Barta's bound for the XY model on a 16-site fragment of the honeycomb lattice

For 16 spins 1/2, H = Σ (SᵢˣSⱼˣ + SᵢʸSⱼʸ) over 17 bonds: 1–3, 2–3, 2–6, 3–7, 4–5, 4–8, 6–9, 7–8, 7–10, 8–11, 9–10, 9–13, 10–14, 11–15, 12–13, 14–15, 14–16. Bound the lowest energy E with total Sᶻ = 0, and the step from E to the lowest energy with Sᶻ = 1.

Bounds are rounded outwards (lower ones down, upper ones up) unless marked “about”, and the stars' minima are rounded down. Errors and the step's range come from the printed bounds.

Rotating the sublattice {1,2,4,7,9,11,12,14} by π about z (Marshall) makes every exchange element −1/2, so E ≥ min Hψ/ψ for any ψ > 0 on the 12,870 configurations with 8 spins down. If a counts antiparallel bonds, ψ = 1 has Hψ/ψ = −0.5a. As a is at most 17 and averages 17×2×8×8/(16×15) = 136/15, −8.5 ≤ E ≤ −4.533.

Take ψ = tᵃ with t = 1.19. Exchanging an antiparallel bond's spins adds −½t^(the change in a) to the diagonal energy. The worst configuration at each a:
a | configurations | down spins of the worst | Hψ/ψ
17 | 2 | {1,2,4,7,9,11,12,14} | −½(2t⁻¹ + 4t⁻² + 6t⁻³ + 5t⁻⁴) ≥ −5.280
16 | 4 | {1,2,5,7,9,11,12,14} | −½(t + 2t⁻¹ + 5t⁻² + 4t⁻³ + 4t⁻⁴) ≥ −5.385
15 | 26 | {3,4,6,7,9,11,12,14} | −½(2 + 4t⁻¹ + 5t⁻² + 3t⁻³ + t⁻⁴) ≥ −5.586
14 | 130 | {3,5,6,7,9,11,12,14} | −½(t + 3 + 4t⁻¹ + 4t⁻² + t⁻³ + t⁻⁴) ≥ −5.735
13 | 366 | {1,2,4,9,10,11,12,14} | −½(t⁴ + 2 + 8t⁻¹ + 2t⁻²) ≥ −6.071
12 | 884 | {2,3,4,8,9,13,14,15} | −½(2t + 8 + 2t⁻¹) ≥ −6.031
11 | 1686 | {1,2,4,6,8,10,12,14} | −½(6t + 5) ≥ −6.070
10 | 2260 | {2,3,5,7,10,11,12,14} | −½(t⁴ + 3t² + 2t + 1 + 2t⁻¹ + t⁻²) ≥ −6.011
9 | 2478 | {2,3,4,7,10,12,14,15} | −½(t⁴ + 5t² + t + 2t⁻¹) ≥ −5.979
8 | 2150 | {2,3,5,7,10,12,14,15} | −½(2t⁴ + 4t² + 2t) ≥ −6.028
7 | 1582 | {1,4,5,6,9,10,14,15} | −½(t⁴ + 2t³ + 4t²) ≥ −5.521
6 | 890 | {2,3,7,8,11,12,13,15} | −½(t⁴ + 3t³ + 2t²) ≥ −4.947
5 | 322 | {1,3,7,8,11,12,13,15} | −½(t⁴ + 4t³) ≥ −4.373
4 | 72 | {4,5,7,8,9,10,12,13} | −½(2t⁴ + 2t³) ≥ −3.691
3 | 18 | {2,3,6,7,9,10,12,13} | −½(2t⁴ + t²) ≥ −2.714
So E ≥ −6.071. Raising t worsens the row a = 11, and lowering it a = 13. Numerically, those values of a hold 22% and 16% of the true state's weight.

For comparison, a star of d bonds with Sᶻ = m has its lowest level at −Δ/4 − ½√((d+1)²/4 + (Δ² − 1)m²) if |m| ≤ (d − 1)/2, where Δ = 0 is the zz coupling. Its polarized states, at Δd/4, lie higher. H is the sum of the stars of 1, 2 and 3 bonds around {1,2,4,7,9,11,12,14}, with the minima −2/4, −½√(1.5² − 1×0.5²) and −4/4, so E ≥ −2×0.5 − 3×0.708 − 3×1 = −6.124.

The eigenvector certifies −5.27269 ≤ E ≤ −5.27268. Barta's and Rayleigh's bounds, each optimized, with parameters counted after symmetry and errors relative to that upper end:
  tᵃ (1 parameter): −6.071 (15%) and −5.047 (4.3%)
  a factor per bond (9 parameters): −5.795 (9.9%) and −5.166 (2.0%)
  + pairs at distance 2 (21 parameters, 0.2 s): −5.552 (5.3%) and −5.243 (0.56%)
  + all pairs (56 parameters, 2 s): −5.385 (2.1%) and −5.2673 (0.10%)
Rayleigh's best t is about 1.277, and at its unrounded value Barta's bound is about −7.2.

With 7 spins down, such functions give [−5.316, −5.1805]. So by them alone the step lies between −5.316 + 5.2673 = −0.0487 and −5.1805 + 5.385 = 0.2045, which doesn't even show its sign. That sector's eigenvector certifies [−5.18662, −5.18661], and the two eigenvectors narrow the difference to [0.08606, 0.08608].